A one-dimensional complex A₃B₂ with contact forces

The real line holds three bosons A of mass 5 and charge −1 and two bosons B of mass 9 and charge 1. H = Σpᵢ²/2mᵢ + Σgᵢⱼδ(xᵢ − xⱼ) over ten pairs (ħ = 1), with the charges' products g(AA) = 1, g(AB) = −1 and g(BB) = 1. Is A₃B₂ stable, and where is the bottom E of its spectrum?

Decimal bounds are rounded outwards (lower ones down, upper ones up). Percentages come from the printed bounds.

A pair of reduced mass μ has the cusp exp(−κ|x|), with κ = −μg: κ(AA) = −1 × 5/2 = −5/2, κ(AB) = 1 × 45/14 = 45/14 and κ(BB) = −1 × 9/2 = −9/2. So AB is bound at −½ × 45/14 × 1 = −45/28.

Hall–Post: the internal kinetic energy is the sum of the pairs' relative ones with weights (mᵢ + mⱼ)/33, and each weight divides that pair's energy. Dropping the AA and BB repulsion leaves E ≥ −6 × (45/28)/(14/33) = −4455/196 ≥ −22.7296.

Barta: E is at least the least Hψ/ψ of any positive ψ. The product ψ of the ten cusps cancels every δ, and decays in each gap at the rate a = Σκ of the pairs spanning it. With vᵢ = −∂ᵢ ln ψ/mᵢ, the six orderings up to reflection have
ordering | a | v | Hψ/ψ = −Σ½mv² | probability, rounded to sum to 1
AAABB | 10/7, 55/7, 135/7, 36/7 | −2/7, −9/7, −16/7, 11/7, 4/7 | −10/49 − 405/98 − 640/49 − 1089/98 − 72/49 = −1469/49 | under 0.0001
AABAB | 10/7, 55/7, 1/7, 36/7 | −2/7, −9/7, 6/7, −1, 4/7 | −10/49 − 405/98 − 162/49 − 5/2 − 72/49 = −569/49 | 0.0060
AABBA | 10/7, 55/7, 1/7, 10/7 | −2/7, −9/7, 6/7, −1/7, 2/7 | −10/49 − 405/98 − 162/49 − 9/98 − 10/49 = −389/49 | 0.0217
ABAAB | 10/7, 1/7, 1/7, 36/7 | −2/7, 1/7, 0, −1, 4/7 | −10/49 − 9/98 − 5/2 − 72/49 = −209/49 | 0.3308
ABABA | 10/7, 1/7, 1/7, 10/7 | −2/7, 1/7, 0, −1/7, 2/7 | −10/49 − 9/98 − 9/98 − 10/49 = −29/49 | 0.5955
BAAAB | 36/7, 1/7, 1/7, 36/7 | −4/7, 1, 0, −1, 4/7 | −72/49 − 5/2 − 5/2 − 72/49 = −389/49 | 0.0460
The least value, in AAABB, proves E ≥ −1469/49 ≥ −29.9796. The probabilities go as 1/Πa, halved for ABABA and BAAAB with no separate mirror image, and averaging with their unrounded values gives E ≤ −2.3714.

The v need not be a gradient. Squaring ∂ᵢ + mᵢvᵢ proves E ≥ −max Σ½mv² whenever the separation speeds of two neighbours, before and after their exchange, add up to at least −2g: −2 for AA, 2 for AB and −2 for BB. The optimum rounds to this, with v reversed and negated in mirror images.
ordering | v | Σ½mv²
AAABB | 0, −0.21, −1.21, 0.79, 0 | 6.57895
AABAB | −0.19, −1.19, −0.03, −0.03, 0.81 | 6.58925
AABBA | −0.06, −1.06, 0.6, −0.4, 0.76 | 6.602
ABAAB | −0.89, −0.32, 0.52, −0.48, 0.81 | 6.6455
ABABA | −1.05, −0.34, 0, 0.34, 1.05 | 6.5529
BAAAB | −0.51, 0.92, 0, −0.92, 0.51 | 6.5729
In AABBA, for instance, AA has 2 × (−1) = −2, AB has 1.66 + 0.34 = 2 with ABABA, BB has 2 × (−1) = −2 and BA has 1.16 + 0.84 = 2 with AABAB. Hence E ≥ −6.6455.

For an upper bound, let the rate in a gap depend freely on the two groups that it separates: a = 3.1 for A–A₂B₂, 6.3 for B–A₃B, 8.3 for A₂–AB₂, 3.8 for AB–A₂B and 15.5 for B₂–A₃.
ordering | probability, rounded to sum to 1 | v | Σ½mv² | contacts Σga
AAABB | 0.0298 | −0.62, −1.04, −1.44, 46/45, 0.7 | 15.76 | 3.1 + 8.3 − 15.5 + 6.3 = 2.2
AABAB | 0.1217 | −0.62, −1.04, 0.5, −0.5, 0.7 | 7.620 | 3.1 − 8.3 − 3.8 − 6.3 = −15.3
AABBA | 0.2473 | −0.62, −1.04, 0.5, 7/90, 0.62 | 5.778 | 3.1 − 8.3 + 3.8 − 3.1 = −4.5
ABAAB | 0.2658 | −0.62, −7/90, 0, −0.5, 0.7 | 3.818 | −3.1 − 3.8 + 3.8 − 6.3 = −9.4
ABABA | 0.2700 | −0.62, −7/90, 0, 7/90, 0.62 | 1.976 | −3.1 − 3.8 − 3.8 − 3.1 = −13.8
BAAAB | 0.0654 | −0.7, 0.5, 0, −0.5, 0.7 | 5.660 | −6.3 + 3.8 + 3.8 − 6.3 = −5
The unrounded entries give E ≤ −4.7160, and sums of 3, 8 and 24 such functions, with identical particles told apart and then symmetrized, give −4.9054, −5.0485 and −5.1275 (8.6 s).

Against E ≤ −5.1275, relative gaps are 343% for Hall–Post, 485% for Barta and 29% for the unrounded v, whose bound is −6.5953 (20 ms). Dropping the AA repulsion lowers that to −10.684. Dropping the BB repulsion lowers that to −7.996.

The same bound on the fragments gives thresholds of at least −5.2333 for A + A₂B₂, at least −4.2255 for AB + A₂B, at least −3.2318 for B + A₃B, at least −3.1767 for A₂ + AB₂ and 0 for B₂ + A₃. The upper bound is not below the value for A + A₂B₂, so stability is left open.